Closed-form bounds for a C₁₉H₁₅ radical with three hexagons in the Hubbard model

The molecule is C₁₉H₁₅, with the SMILES [CH](C=Cc1ccccc1)c1ccc2ccccc2c1. Its 19 carbons, numbered in that order, have one π orbital each, and the 21 bonds are 1–2–…–9, 10–11–…–19, 1–10, 4–9, 10–19 and 13–18. The Hamiltonian is H = −t Σ hᵢⱼ + U Σ nᵢ↑nᵢ↓, where hᵢⱼ = Σσ (c†ᵢσ cⱼσ + h.c.) hops along a bond. Here t = 1 and U = 2.4, so energies are in units of t.

We bracket E₀, the lowest energy of this finite lattice model with 19 π electrons, from the bond graph and its spectrum. Working figures are rounded, while bounds come from interval arithmetic.

Bounds are rounded outwards (lower ones down, upper ones up), and working figures to the nearest. Gaps and percentages come from the printed bounds, and a percentage after “at least” is rounded down.

The graph is bipartite, with the 10 atoms 1, 3, 5, 7, 9, 11, 13, 15, 17 and 19 on one sublattice and nine on the other, so by Lieb's theorem the ground state has spin 1/2. Its adjacency matrix A has one zero eigenvalue, and the others are ±x, where y = x² solves y⁹ − 21y⁸ + 183y⁷ − 865y⁶ + 2437y⁵ − 4235y⁴ + 4529y³ − 2864y² + 966y − 131 = 0. So x = 2.3482, 2.1527, 1.8464, 1.4915, 1.3200, 1.1610, 1, 0.8588 and 0.6247. Dropping the repulsion gives E₀ ≥ −2Σx ≥ −25.607.

Langer and Mattis's bound splits H − 11.4 by spin, into two copies of Tσ + 0.6Σsᵢ(nᵢσ − ½), where Tσ is one spin's hopping and sᵢ = 2nᵢ,−σ − 1 = ±1 is conserved. With s the diagonal matrix of those signs, each is at least −½tr√(A² + 0.36 − 0.6(As + sA)). Changing sign on one sublattice reverses only the last term, so by concavity it can be dropped:
E₀ ≥ 11.4 − tr√(A² + 0.36) ≈ 11.4 − 2(2.4236 + 2.2348 + 1.9414 + 1.6077 + 1.4500 + 1.3069 + 1.1662 + 1.0476 + 0.8662) − 0.6 = −17.2888, and the certified bound is E₀ ≥ −17.289.

Counting closed walks avoids the eigenvalues. From tr A² = 42, Jensen's inequality gives E₀ ≥ 11.4 − 19√(42/19 + 0.36) ≥ −19.063. The graph has 21 bonds, 27 two-bond paths, 34 three-bond paths, four three-armed stars and three 6-cycles, so tr A⁴ = 2×21 + 4×27 = 150 and tr A⁶ = 2×21 + 12×27 + 6×34 + 12×4 + 12×3 = 654. The Gauss rule with these moments of y = x² has nodes at the roots of 181y² − 1021y + 828, 0.9819 and 4.6590, with weights 12.6515 and 6.3485. It can only overestimate √(y + 0.36), whose fourth derivative is negative, so E₀ ≥ −17.479, which recovers 89% of the 1.774 that Jensen lost.

For upper bounds, let the two spins fill the negative levels of −A with opposite staggered potentials ±Δ. At Δ = 0.4, with ω = √(x² + Δ²), each eigenvalue ±x contributes −x²/ω to the hopping energy and Δ/ω to the total staggered moment.

x | eigenvalues | ω | x²/ω | Δ/ω
2.3482 | 2 | 2.3820 | 2.3149 | 0.1679
2.1527 | 2 | 2.1895 | 2.1165 | 0.1827
1.8464 | 2 | 1.8892 | 1.8046 | 0.2117
1.4915 | 2 | 1.5442 | 1.4406 | 0.2590
1.3200 | 2 | 1.3793 | 1.2632 | 0.2900
1.1610 | 2 | 1.2280 | 1.0977 | 0.3257
1.0000 | 2 | 1.0770 | 0.9285 | 0.3714
0.8588 | 2 | 0.9474 | 0.7785 | 0.4222
0.6247 | 2 | 0.7418 | 0.5261 | 0.5392
0.0000 | 1 | 0.4000 | 0.0000 | 1.0000

The hopping energy is −24.5412, and the moment per atom is m = 0.34419. Each atom's double occupancy is (1 − mᵢ²)/4, and uneven moments only lower the total, so this spin-density wave's repulsion is at most 11.4(1 − m²) ≈ 10.0495, and E₀ ≤ −14.491. A self-consistent unrestricted determinant reaches −14.542, with |n↑ − n↓| = 0.53 (1, 3), 0.45 (19), 0.42 (2), 0.38 (11, 12), 0.37 (17), 0.36 (5, 9, 14), 0.33 (7, 15), 0.32 (16), 0.30 (6, 8), 0.29 (10), 0.26 (4) and 0.25 (13, 18) on the atoms in brackets.

A product of singlets puts the six-electron ground state on the hexagons {4, 5, 6, 7, 8, 9} and {10, 11, 12, 13, 18, 19} (at most −4.9928 each) and the two-electron one on 2–3, 14–15 and 16–17 (1.2 − √5.44 = −1.1324 each), and leaves one electron on atom 1. The other six bonds average to zero, so E₀ ≤ −13.382.

With the unrestricted determinant, −17.289 ≤ E₀ ≤ −14.542, a gap of 19% of that state's binding energy from separate atoms. A matrix-product state of bond dimension 200 reaches −16.145, so at least 58% of that gap is on the upper side. Redoing the closed-form constructions at other U gives:

U | E₀ ≥ | ≤ spin-density wave | ≤ product of singlets | gap to the best of these
0.5 | −23.474 | −23.238 | −19.847 | 1.0%
1 | −21.567 | −20.878 | −17.886 | 3.3%
2 | −18.369 | −16.223 | −14.527 | 13%
4 | −13.843 | −9.723 | −9.822 | 41%
8 | −8.914 | −5.142 | −5.512 | 62%
16 | −4.991 | −2.611 | −2.859 | 75%